The lowest energy per electron in the attractive Hubbard model on the honeycomb lattice

Spin-½ electrons move on an infinite two-dimensional lattice with sites A and B in each cell. Each cell's bonds, with the far end's cell offset in brackets, are A–B, B–A(1,0), B–A(0,1). Each site has three bonds.

  H = −Σ_bonds t T_ij + Σ_sites U d_i,

with T_ij = Σ_σ (c†_iσ c_jσ + h.c.), n_i = n_i↑ + n_i↓ and d_i = n_i↑ n_i↓. Here t = 1 and U = −8. What is the least x = x_c for which H + xN ≥ 0 at every electron number N? Then −x_c is the infimum of the energy per electron.

Bounds are rounded outwards (lower ones down, upper ones up), and Lanczos's values of Δ up; a tiny safety margin can shift even round values. Percentages come from the printed bounds.

A lower bound on x_c. A pair of energy Δ shows that x_c ≥ −Δ/2. At wave vector k the one-electron levels solve ε² − 3 − 2 cos k₁ − 2 cos k₂ − 2 cos(k₁ − k₂) = 0. Apply c†_A↑ c†_A↓ + c†_B↑ c†_B↓, summed over the cells R with phase exp(ik·R) at k = (0, 0), to the empty lattice. Lanczos's recursion from this state has the diagonal elements −8, 0, 0, 0, 0 and squared couplings 12, 8, 12, 20/3. Two vectors give Δ = −4 − √(16 + 12) ≤ −9.2915, and further ones −9.4031, −9.4218 and −9.4235.
A larger basis has every configuration, up to translation, that H reaches in a few steps from a pair within one site. With 128 of them, the lowest Δ is about −9.424 at k = (0, 0), −9.252 at (0, π/2), −8.968 at (0, π), −9.199 at (π/3, −π/3), −8.737 at (2π/3, −2π/3), −9.137 at (2π/3, 2π/3) and −8.970 at (π, π/2). At k = (0, 0) the proved bounds are:
steps | configurations | x_c is at least
1 | 8 | 4.6457
2 | 20 | 4.7015
3 | 38 | 4.7109
4 | 62 | 4.7118
6 | 128 | 4.7119
Going on to 470 configurations adds nothing at this precision.
One electron at k = (0, 0) has energy at most −3.0000, so x_c ≥ 3, which is no better.

An upper bound. Spread the terms of one cell of H + xN over equivalent places in a cluster operator h. The whole is then a positive sum of symmetric copies of h, so if the empty state is lowest in each, it is an exact ground state. The table has the least x for which this was proved, with each type of term's total shared equally and with the shares optimized. All sites are equivalent. Sites are named by position, so B10 is site B of cell (1,0).
row | sites | bonds | equal weights | optimized | excess over 4.7119 | seconds
(a) | A00 B00 | 1 | 5.606 | 5.606 | 19% | <0.1
(b) | A00 B00 A01 | 2 | 5.506 | 5.213 | 11% | <0.1
(c) | A00 B00 A01 A10 | 3 | 5.628 | 5.001 | 6.1% | <0.1
(d) | A01 B01 A10 B10 A11 | 4 | 5.344 | 5.027 | 6.7% | 0.1
(e) | A00 B00 A01 B01 A10 | 4 | 5.534 | 4.932 | 4.7% | 0.1
(f) | B00 A01 B01 A10 B10 A11 | 6 | 5.009 | 5.009 | 6.3% | 0.1
(g) | A01 B01 A02 B10 A11 B11 | 5 | 5.567 | 4.867 | 3.3% | 0.1
(h) | A00 B00 A01 B01 A10 B10 A11 | 7 | 5.110 | 4.890 | 3.8% | 0.9
(i) | A01 B01 A02 B02 B10 A11 B11 | 6 | 5.519 | 4.845 | 2.8% | 0.9
(j) | A01 B01 A02 A10 B10 A11 B11 A20 | 7 | 5.526 | 4.819 | 2.3% | 4

Row (a), with sites numbered from 1 as listed, has bonds 12. At x = 5.61, take
  h = −3 T_12 − 16(d_1 + d_2)/2 + 11.22(n_1 + n_2)/2.
With 1, 2, … electrons the lowest levels are all positive: about 2.61, 0.009, 5.83, 6.44. So x_c ≤ 5.61. The table's 5.606 has a separate certificate, not shown, with less rounded coefficients.

Row (b) has bonds 12 23. At x = 5.22, take
  h = −3(T_12 + T_23)/2 − 3.575(d_1 + d_3)/2 − 12.425 d_2 + 3.01(n_1 + n_3)/2 + 7.43 n_2.
The levels are all positive: about 0.82, 0.01, 1.12, 1.04, 4.35, 4.88. So x_c ≤ 5.22. The table's 5.213 has a separate certificate.

Row (e) has bonds 12 23 25 34. At x = 4.94, take
  h = −1.548(T_12 + T_25)/2 − 1.137 T_23 − 0.315 T_34 − 1.887(d_1 + d_5)/2 − 10.453 d_2 − 3.769 d_3 + 0.109 d_4 + 1.42(n_1 + n_5)/2 + 6.059 n_2 + 2.349 n_3 + 0.052 n_4.
The levels are all positive: about 0.004, 0.007, 0.05, 0.15, 0.43, 0.52, 1.01, 1.23, 3.51, 3.76. So x_c ≤ 4.94. The table's 4.932 has a separate certificate.

Row (g) has bonds 12 23 25 45 56. At x = 4.87, take
  h = −1.896(T_12 + T_23 + T_45 + T_56)/4 − 1.104 T_25 − 1.924(d_1 + d_3 + d_4 + d_6)/4 − 14.076(d_2 + d_5)/2 + 1.502(n_1 + n_3 + n_4 + n_6)/4 + 8.238(n_2 + n_5)/2.
The levels are all positive: about 0.22, 0.002, 0.23, 0.12, 0.40, 0.32, 0.60, 0.52, 1.36, 1.41, 3.35, 3.48. So x_c ≤ 4.87. The table's 4.867 has a separate certificate.

Row (j) is best, and equal weights reach only 5.009. Result: 4.7119 ≤ x_c ≤ 4.819. So no larger complex can lie more than 0.1071 per electron below the best of the trial states. The upper bound comes from row (j), by a separate certificate that is not shown.